Bounds on the width of the lowest band of a planar rotor in the potential 3 cos φ − 5 cos 2φ − 15 cos 3φ

A planar rotor has H = (n − g)² + V in units of its rotational constant, with V = 3 cos φ − 5 cos 2φ − 15 cos 3φ and n = −i d/dφ on functions of period 2π. A flux of g quanta threads its ring. V has a local minimum of −17.0 at φ = 0; local minima of −14.5 at φ ≈ ±2.18; a local maximum of 7.00 at φ = π; local maxima of 19.1 at φ ≈ ±1.09. Bound the width of the lowest band, Δ, which is the ground energy at g = ½ minus that at g = 0.

Bounds, including derived ones, are rounded outwards (lower ones down, upper ones up). The relative width of Δ's interval comes from the printed numbers.

Gauging g away makes ψ periodic at g = 0 and antiperiodic at g = ½. Let E₀ be the lowest periodic level, and E₊ and E₋ the lowest even and odd antiperiodic ones, so that Δ = min(E₊, E₋) − E₀. In z = cos φ, V = −60z³ − 10z² + 48z + 5. Each of these states has the sign of a known function G, so μₜ = ∫zᵗ Gψ dφ are moments of a positive measure (Handy and Bessis). Write (H − E)Gh = GR, with primes for d/dz. Then ∫GRψ = 0 for h = zᵗ is their recursion, and their Hankel minors are nonnegative.
For E₀, with G = 1 and μ₀ = 1:
  R = (z² − 1)h″ + zh′ + (−60z³ − 10z² + 48z + 5 − E)h
  −60μₜ₊₃ − 10μₜ₊₂ + 48μₜ₊₁ + [(t² + 5) − E]μₜ − t(t − 1)μₜ₋₂ = 0
  μ₃ = (5 − E + 48μ₁ − 10μ₂)/60
  μ₄ = (−5 + E − 12μ₁ − 6Eμ₁ + 298μ₂)/360
  μ₅ = (385 − 149E + 6972μ₁ + 30Eμ₁ − 1310μ₂ − 180Eμ₂)/10800
  μ₂μ₄ − μ₃² = (−25 + 10E − E² − 480μ₁ + 96Eμ₁ + 50μ₂ − 10Eμ₂ − 2304μ₁² + 840μ₁μ₂ − 60Eμ₁μ₂ + 2880μ₂²)/3600 ≥ 0
For E₊, with G = cos(φ/2) and μ₀ = 1:
  R = (z² − 1)h″ + (2z − 1)h′ + (−60z³ − 10z² + 48z + 5.25 − E)h
  −60μₜ₊₃ − 10μₜ₊₂ + 48μₜ₊₁ + [0.25(4t² + 4t + 21) − E]μₜ − tμₜ₋₁ − t(t − 1)μₜ₋₂ = 0
  μ₃ = (21 − 4E + 192μ₁ − 40μ₂)/240
  μ₄ = (−45 + 4E − 18μ₁ − 24Eμ₁ + 1192μ₂)/1440
  μ₅ = (1809 − 596E + 26298μ₁ + 120Eμ₁ − 3620μ₂ − 720Eμ₂)/43200
For E₋, with G = sin(φ/2) and μ₀ = 1:
  R = (z² − 1)h″ + (2z + 1)h′ + (−60z³ − 10z² + 48z + 5.25 − E)h
  −60μₜ₊₃ − 10μₜ₊₂ + 48μₜ₊₁ + [0.25(4t² + 4t + 21) − E]μₜ + tμₜ₋₁ − t(t − 1)μₜ₋₂ = 0
  μ₃ = (21 − 4E + 192μ₁ − 40μ₂)/240
  μ₄ = (3 + 4E − 18μ₁ − 24Eμ₁ + 1192μ₂)/1440
  μ₅ = (1569 − 596E + 29178μ₁ + 120Eμ₁ − 3620μ₂ − 720Eμ₂)/43200

An h with R > 0 contradicts this, and so excludes E. For G = 1 and E = −8.4,
  h = −z⁷ + z⁶ + 1.5z⁵ − 2.5z⁴ + 0.3z³ + 1.3z² − 0.95z + 0.236
  h′ = −7z⁶ + 6z⁵ + 7.5z⁴ − 10z³ + 0.9z² + 2.6z − 0.95
  h″ = −42z⁵ + 30z⁴ + 30z³ − 30z² + 1.8z + 2.6
  R = 60z¹⁰ − 50z⁹ − 148z⁸ + 120.6z⁷ + 128.4z⁶ − 101.4z⁵ − 45.1z⁴ + 34.46z³ + 4.66z² − 4.152z + 0.5624
R is positive for −1 < z < 1, with minimum 0.0031 at z ≈ 0.960. Here h changes sign at z ≈ 0.685. Kept only where h < 0, so that hR < 0, the test function is a trial state of energy below E, so E₀ < −8.4.
For G = cos(φ/2) and E = −9.8,
  h = z⁵ − z⁴ − 0.8z³ + 1.6z² − 0.9z + 0.229
  h′ = 5z⁴ − 4z³ − 2.4z² + 3.2z − 0.9
  h″ = 20z³ − 12z² − 4.8z + 3.2
  R = −60z⁸ + 50z⁷ + 106z⁶ − 90.95z⁵ − 40.45z⁴ + 34.42z³ + 2.59z² − 2.753z + 1.14645
R is positive for −1 < z < 1, with minimum 0.0026 at z ≈ 0.855. As h > 0 too, the local energy E + R/h exceeds E, and E₊ > −9.8 (Barta).
The table has the best bounds found as more moments are used, each with an exactly checked h. Diagonalization guides the search for E.

moments up to | E₀ | E₊ | E₋ | Δ | seconds
z⁴ | [−16.54, 18.41] | [−16.38, 19.39] | [−15.30, 15.55] | ≤ 32.1 | 0.1
z⁶ | [−11.55, 1.17] | [−11.85, 3.42] | [−9.87, 6.78] | ≤ 15.0 | 0.1
z⁸ | [−10.41, −1.69] | [−9.51, −5.82] | [−9.34, −6.15] | ≤ 4.26 | 0.1
z¹⁰ | [−9.38, −8.40] | [−9.29, −8.62] | [−7.68, −6.86] | ≤ 0.76 | 0.1
z¹² | [−8.93, −8.75] | [−8.91, −8.806] | [−7.369, −7.314] | ≤ 0.124 | 0.2
z¹⁶ | [−8.8545, −8.8511] | [−8.8538, −8.8518] | [−7.3453, −7.3433] | ≤ 0.0027 | 0.2
z²⁰ | [−8.852775, −8.852741] | [−8.852762, −8.852744] | [−7.344315, −7.344289] | ≤ 0.000031 | 0.3
z²⁴ | [−8.85275797, −8.85275776] | [−8.852752706, −8.852752613] | [−7.344301516, −7.344301443] | [0.000005054, 0.000005357] | 0.5
z²⁸ | [−8.85275786670, −8.85275786601] | [−8.85275265820, −8.85275265788] | [−7.34430148126, −7.34430148110] | [0.00000520781, 0.00000520882] | 0.7

The last interval for Δ has a width of 1.9×10⁻⁴ times its midpoint. At g = ½ the ground state is even about φ = 0 in this gauge, and the first excitation energy lies in [1.50845117662, 1.50845117710].

The same method gives Δ as the moment of inertia is scaled, with V and the unit of energy kept. The factors 2 and 3 were not tried, as diagonalization gives too small a Δ there.

factor | Δ
0.5 | [0.014300, 0.014312]
1 | [0.00000520781, 0.00000520882]